Which of these steps are valid? Checking proposed lower bounds for the ¹D energy of Ba⁴⁸⁺

In Ba⁴⁸⁺, N = 8 electrons move around a fixed nucleus of charge Z = 56. In atomic units their nonrelativistic Hamiltonian is H = Σ h_i + Σ 1/r_ij, with h = −½∇² − Z/r and the second sum over the 28 pairs. We bound E, the lowest energy with total spin S = 0, orbital angular momentum L = 2 and even parity, in the continuum and not just in a basis set. H conserves those and the z components of S and L, so we fix them all. States and levels of H always mean those of this sector. Working is shown rounded, but the final bounds have been verified in interval arithmetic from the exact integrals. Bounds on E are rounded outwards, and other bounds may be too. Some working uses unrounded values, so its last digits may not match, and a number printed as zero may only be small.

Shells and pairs
The levels of h are −Z²/2n², which is −1568 for the K shell (1s) and −392 for the L shell (2s and 2p). Call everything orthogonal to them external, or X. There h ≥ −Z²/18 = −174.2. The lowest occupation of the shells is K²L⁶, with a one-electron energy of −(7/4)Z² = −5488. Its only ¹D term comes from the configuration 1s² 2s² 2p⁴. Call it Φ. Here are the hydrogenic pair states, with the mean number of pairs that Φ has in each.
pair | number | ⟨r₁₂⟩ | ⟨1/r₁₂⟩
1s² ¹S | 1 | 0.03906 | 35.00
1s2s ¹S | 1 | 0.1102 | 12.98
1s2s ³S | 3 | 0.1118 | 10.52
1s2p ¹P° | 2 | 0.09122 | 14.55
1s2p ³P° | 6 | 0.09610 | 12.64
2s² ¹S | 1 | 0.1512 | 8.422
2s2p ¹P° | 2 | 0.1201 | 10.72
2s2p ³P° | 6 | 0.1590 | 7.438
2p² ¹S | 1/3 | 0.1220 | 12.14
2p² ³P | 3 | 0.1289 | 9.188
2p² ¹D | 8/3 | 0.1261 | 10.37
The pairs 2s² ¹S and 2p² ¹S have the same symmetry. The element between them is 0.03371 for r₁₂.

The upper bound
Summed over the pairs, the repulsion is 35.00 + 12.98 + 3·10.52 + 2·14.55 + 6·12.64 + 8.422 + 2·10.72 + 6·7.438 + (1/3)·12.14 + 3·9.188 + (8/3)·10.37 = 318.2, so the hydrogenic state has the energy −5169.8. With Z − q in place of Z in its orbitals, it has −(7/4)(Z² − q²) + 5.683(Z − q). That is least at q = 1.62, and gives E ≤ −5174.3. Hydrogenic orbitals with the separate charges 55.6 for 1s, 54.1 for 2s and 52.7 for 2p, made orthogonal in order of n, give E ≤ −5176.9.

A valid lower bound to start from
Bazley's inequality says that 1/r₁₂ ≥ Π(Π r₁₂ Π)⁻¹Π for any projector Π on pair states. For each pair we may choose Π according to where the other electrons are, since that commutes with everything that acts on the pair. Take Π to project on the KK, KL or LL pair states, whichever makes the number of K electrons 2. The resulting Hamiltonian conserves the occupation of the shells. With two K electrons, each pair within the K and L shells keeps a repulsion of 1/⟨r₁₂⟩. The exception is 2s² ¹S with 2p² ¹S, whose 2 × 2 matrix has to be inverted. That gives them 7.050 and 8.735, with −1.948 between them. All other pairs keep nothing.

Φ keeps a repulsion of 25.60 + 9.075 + 3·8.943 + 2·10.96 + 6·10.41 + 7.050 + 2·8.325 + 6·6.288 + (1/3)·8.735 + 3·7.758 + (8/3)·7.927 = 254.6, which gives an energy of −5233.4. Each other occupation that occurs in the sector has a floor under its energy.
occupation | one-electron energy ≥ | lowest term | repulsion kept | floor
K²L⁵X | −5270.2 | 1s² 2s² 2p³ ²D° | 196.1 | −5074.1
K²L⁴X² | −5052.4 | 1s² 2s² 2p² with 1s² 2p⁴ ³P | 145.6 | −4906.9
Of the remaining occupations that symmetry doesn't rule out, K²L³X³ has the lowest floor, −4731.7.
So −5233.4 ≤ E ≤ −5176.9. Here, as exercises, are some proposals for other steps that a proof might take. We set them knowing the answers, and any of them may be wrong on purpose. An operator inequality has to hold in every state, so one test function can refute it, but only an argument can confirm it.

Proposal 1
Suppose that an outer electron feels the screening potential 7/(r + 0.04). Make its levels exactly solvable, with 7/(r + 0.04) ≥ 5.6/r − 0.078/r².
Check: Multiplied by r²(r + 0.04), this says that 1.40r² − 0.146r + 0.00312 ≥ 0. That needs 0.146 to be at most 2√(1.40·0.00312) = 0.132. So the step is false. At r = 0.0521 the two sides are 76.0 and 78.7.

Proposal 2
For the pair state ψ = 1s² ¹S, use 1/r₁₂ ≥ w|ψ⟩⟨ψ| with w = 1/√(⟨r₁²⟩ + ⟨r₂²⟩), from the orbitals' mean square radii.
Check: Here w = 1/√(0.0009566 + 0.0009566) = 22.9. The sharpest test is the function f = r₁₂ψ, for which the left side is ⟨f|1/r₁₂|f⟩ = ⟨r₁₂⟩ = 0.0391 and the right side is w⟨r₁₂⟩² = 0.0349. So the step is valid, and follows from Bazley's inequality, which keeps 1/0.03906 = 25.6.

Proposal 3
Let each K electron screen the others like a point charge of 1. That is, for a pair with exactly one electron in the 1s orbital, take the mean of 1/r₁₂ to be at least the other electron's mean of 1/r.
Check: An L electron has ⟨1/r⟩ = Z/4. So the KL pairs of Φ would need a repulsion of at least 168, and have 12.98 + 3·10.52 + 2·14.55 + 6·12.64 = 150. So the step is false, even in Φ. No positive charge would do, since an electron close to the nucleus has any large 1/r, while the potential of the 1s cloud never exceeds 56.

Proposal 4
Carry our bound over to the same term of Te⁴⁴⁺ by scaling, which gives −5233.4·(52/56)² = −4512.5.
Check: With lengths in units of 1/Z, H/Z² is a fixed one-electron operator plus 1/Z times the repulsion. So E/Z² can only fall as Z rises, and a lower bound on it carries over to smaller charges only. A trial state for Te⁴⁴⁺, with the charges 51.6 for 1s, 50.1 for 2s and 48.7 for 2p, made orthogonal in order of n, has the energy −4443.7. So the step is valid, and leaves a window of 68.8.

Proposal 5
Give both ψ = 1s2p ¹P° and the excited pair ψ′ = 1s3p ¹P° some repulsion, with 1/r₁₂ ≥ 8.14|ψ⟩⟨ψ| + 3.6|ψ′⟩⟨ψ′|.
Check: The mean distances are 0.09122 and 0.2247, whose inverses are 11.0 and 4.45, so each term would be valid alone. But the two states have the same symmetry, and r₁₂ has an element of size 0.0316 between them. The sum is valid exactly if the 2 × 2 matrix of r₁₂ is at most diag(1/8.14, 1/3.6). The diagonal margins are 0.0316 and 0.0531, and their geometric mean, 0.0410, has to be at least that element. So the step is valid. The second coefficient could go up to 3.90.

Proposal 6
By the Pauli principle, the pair state 2p² ¹S holds at most 1 pair.
Check: Φ has 1/3. But pairs aren't fermions. That state is an equal sum over three pairs of spin orbitals, and each of those acts as a quasi-spin ½, up if it is full and down if it is empty. The number of pairs in the state is S₊S₋/3 = (S + M)(S − M + 1)/3. The most is at S = 3/2 and M = 1/2, which is 2p⁴ ¹S, with 2·2/3 = 4/3. So the step is false.

Proposal 7
Sharpen Bazley's inequality for the KL and LL pairs of Φ, by letting a pair that leaves its shells attract with strength κ = 80. Those pairs now lose Δ = 54.2 of their repulsion, and the parts of ψ/r₁₂ that leave their shells have a total squared norm of σ² = 1432. The Schur complement cuts the loss to 1/(1/Δ + κ/σ²) = 13.5. Since −5074.1 − κ is still high enough, E ≥ −5192.7.
Check: The inequality for each pair is right. But a state pays κ once for every pair whose removal leaves the same shells as removing one of those pairs from K²L⁶. The lowest floor after paying is that of K²L⁵X, which has seven such pairs, and falls to −5074.1 − 7·80 = −5634.1. So the step is unproved, and that floor is all that it gives.